Relaxation rate of a birth–death process with pairwise autocatalysis

A count n = 0, 1, 2, … rises by one at rate b(n) = 16 + 0.2n(n − 1) (inflow + pairwise autocatalysis) and falls by one at rate d(n) = 2n(n − 1) + 4n²/(n² + 16) (pairwise competition + sigmoidal predation). Bound the generator's gap Δ, with no cut-off on n.

Bounds are rounded outwards (lower ones down, upper ones up), and the constant B in Hardy's inequality is rounded up. Percentages come from the printed bounds.

For any observable f, the differences f(n+1) − f(n) decay under a tridiagonal matrix whose row n is −d(n), a(n) = b(n) + d(n+1), −b(n+1). Constants drop out, so its lowest level is Δ. A positive trial vector with successive ratios v(n) gives Chen's Barta-type bound Δ ≥ inf κ(n), κ = a(n) − d(n)/v(n−1) − b(n+1)v(n).
With v = 1, κ = (18n⁵ + 36n⁴ + 594n³ + 576n² + 5536n + 320)/[5(n² + 2n + 17)(n² + 16)], and runs 4/17, 354/85, 7.84, 11.36, 14.8, 18.3, …. Its least value is at n = 0, so Δ ≥ 4/17.

From π(n+1)/π(n) = b(n)/d(n+1), the equilibrium π runs 0.0012, 0.078, 0.261, 0.319, 0.211, 0.091, 0.029, 0.0074, …, with median 3. Hardy's inequality gives Δ ≥ 1/(4B), where B is the largest product of a tail's probability and the resistance Σ1/(πb) between it and the median. From the unrounded π, the largest on each side are 0.07950 × 1.031 for n ≤ 1 and 0.3406 × 0.1824 for n ≥ 4. So Δ ≥ 1/(4 × 0.082) ≥ 3.04.

To force κ ≥ x, take p(n) = b(n+1)v(n) from the pivots p(n) = a(n) − x − b(n)d(n)/p(n−1). Long values of b, d and a are shown to five digits, but used unrounded:
n | b | d | a | p at x = 10.1, rounded down | at 10.2, up
0 | 16 | 0 | 276/17 | 6.135 | 6.036
1 | 16 | 4/17 | 20.8 | 10.08 | 9.977
2 | 16.4 | 4.8 | 29.84 | 11.93 | 11.75
3 | 17.2 | 13.44 | 43.2 | 13.72 | 13.33
4 | 18.4 | 26 | 60.839 | 15.87 | 14.76
5 | 20 | 1740/41 | 1076/13 | 19.18 | 15.07
6 | 22 | 816/13 | 7086/65 | 26.91 | 7.182
7 | 24.4 | 5656/65 | 139.6 | – | −166.2
As p(6) ≥ b(7), continue with v = 1. Then κ(7 + j) − 10.1 ≥ (36j⁵ + 1231j⁴ + 17814j³ + 133479j² + 514640j + 794800)/[10(j² + 14j + 65)(j² + 16j + 80)] ≥ 0, so Δ ≥ 10.1. The pivot −166.2 shows that a finite block has a level at or below 10.2, so Δ ≤ 10.2.

The same two tests, with x optimized:
pivots kept | tail v | Δ ≥ | Δ ≤ | width over the best upper bound | seconds
2 | 1 | 4.09 | 15.6 | 113% | 0.2
3 | 1 | 6.83 | 14.1 | 72% | 0.2
5 | 1 | 9.66 | 10.98 | 13% | 0.2
6 | 1 | 10.02 | 10.43 | 4.0% | 0.2
8 | 1 | 10.1400 | 10.162 | 0.22% | 0.2
9 | 1 | 10.1439 | 10.1480 | 0.040% | 0.2
11 | 1 | 10.1447 | 10.1449 | 0.0020% | 0.2

So 10.1447 ≤ Δ ≤ 10.1449, a width of 0.0020% of the upper bound. Hardy reaches 30% of that bound, and v = 1 reaches 2.3%. The test function n has ⟨b⟩/Var n ≈ 17.6/1.58, about 1.10 times that bound (uncertified).